The transverse-field Ising model on a 16-site fragment of the face-centred cubic lattice, at Γ = 2

With Pauli matrices on 16 sites, H = C − Γ Σ Xᵢ and C = Σ J ZᵢZⱼ over 30 bonds:
J = 2 on 2–8, 3–10, 3–11, 7–9, 8–10, 9–11, 10–12, 11–12
J = 1 on 2–4, 4–10, 5–6, 5–7, 6–8, 6–14, 7–13, 7–14, 13–15
J = −1 on 1–7, 1–9, 2–10, 3–4, 3–12, 4–12, 5–13, 5–14, 7–15, 8–16, 9–15, 10–16, 13–14
Bound the lowest energy E₀.

Bounds are rounded outwards (lower ones down, upper ones up), and the values g(b) are rounded down before they are summed. Errors come from the printed bounds.

C is least, −32, in 8 configurations, such as {3,4,5,8,9,12,13,14} down, which frustrates 1–9, 8–16, 9–15. So −32 − 16×2 = −64 ≤ E₀ ≤ −32. Give each site half of its bonds' energy, of size at most ½Σ|J|. Xᵢ anticommutes with that, so E₀ ≥ −2×√(2² + 1²) − 2×√(2² + 1.5²) − 5×√(2² + 2²) − 5×√(2² + 3²) − √(2² + 3.5²) − √(2² + 4.5²) ≥ −50.598.

No off-diagonal element is positive, so E₀ ≥ min Hψ/ψ over configurations, for any ψ > 0 (Barta). Take ψ = r^(C/2) with r = 0.8123. If flipping site i raises C by 2bᵢ, then Hψ/ψ = Σ g(bᵢ) with g(b) = −b/2 − 2×0.8123ᵇ, which is at least −4.808 at b = 9, −3.967 at 7, −3.575 at 6, −3.208 at 5, −2.871 at 4, −2.572 at 3, −2.32 at 2, −2.125 at 1, −2 at 0, −1.963 at −1, −2.032 at −2, −2.232 at −3, −2.594 at −4, −3.156 at −5, −3.962 at −6, −5.071 at −7, −8.49 at −9. The worst configuration at 8 of the 29 values of C:
C | configurations | down spins of the worst | Hψ/ψ
−32 | 8 | {3,4,5,8,9,12,13,14} | g(9) + g(7) + 3g(6) + 6g(4) + g(3) + g(2) + g(1) + 2g(0) ≥ −47.743
−30 | 12 | {1,3,4,5,8,9,12,13,14,15} | g(9) + 4g(6) + 5g(4) + 2g(3) + g(2) + 2g(0) + g(−1) ≥ −46.89
−28 | 8 | {3,4,5,8,12,13,14} | g(9) + 2g(6) + 6g(4) + 3g(3) + 2g(2) + g(0) + g(−2) ≥ −45.572
−14 | 1122 | {3,4,5,8,9,10,12,13,14} | g(7) + g(6) + 3g(4) + g(3) + 5g(2) + g(1) + 2g(0) + g(−2) + g(−9) ≥ −46.974
−4 | 5588 | {1,2,3,4,6,8,12,15} | g(7) + 2g(6) + 5g(2) + g(1) + g(0) + g(−1) + 2g(−2) + g(−4) + g(−6) + g(−7) ≥ −44.496
6 | 5412 | {1,3,4,6,8,10,12,15} | 8g(2) + g(1) + g(−1) + 3g(−2) + g(−6) + g(−7) + g(−9) ≥ −46.267
12 | 1840 | {3,4,5,7…14} | g(3) + 5g(2) + g(0) + g(−1) + 4g(−2) + 2g(−6) + g(−7) + g(−9) ≥ −47.748
26 | 6 | {2…12,14} | g(0) + 8g(−2) + 2g(−3) + g(−5) + 3g(−6) + g(−7) ≥ −42.833
The other 21 values of C give at least −46.8, so Barta's bound is E₀ ≥ −47.748.

The eigenvector certifies −43.29030 ≤ E₀ ≤ −43.29029. It has mean X ≈ 0.57, and weight ≈ 0.30 on the 8 minima of C. Optimized Barta and Rayleigh bounds, with sizes counted after symmetry, and errors from that upper end relative to the 11.29029 that it gains below −32:
  log ψ ∝ C (1 parameter, 0.1 s): −47.740 (39%) and −42.153 (10%)
  a weight per bond (24 parameters, 0.7 s): −45.168 (17%) and −42.347 (8.4%)
  + ZᵢZⱼ at distance 2 (48 parameters, 4 s): −44.333 (9.2%) and −42.964 (2.9%)
  + all ZᵢZⱼ (93 parameters, 7 s): −44.086 (7.0%) and −43.129 (1.4%)
  + any function of each bᵢ (124 parameters, 77 s): −43.637 (3.1%) and −43.219 (0.63%)
Minimizing ⟨H⟩ subject only to ⟨O†O⟩ ≥ 0 needs no enumeration. It gives −44.176 (7.8%; 293 moments) with O spanned by 1 and single Paulis and −44.176 (7.8%; 803 moments, 0.3 s) with bond ZZ too.

The two simple lower bounds at other fields, each retuned, with wC shared out among the sites and the rest bounded by C's minimum:
Γ | w | anticommutation ≥ | r | Barta ≥ | E₀ ≤
0.25 | 0.15 | −34.29 | 0.626 | −33.11 | −32.62
1 | 0.65 | −41.12 | 0.739 | −38.16 | −35.90
3 | 1 | −62.30 | 0.8572 | −59.73 | −54.39
10 | 1 | −165.08 | 0.9507 | −163.69 | −161.44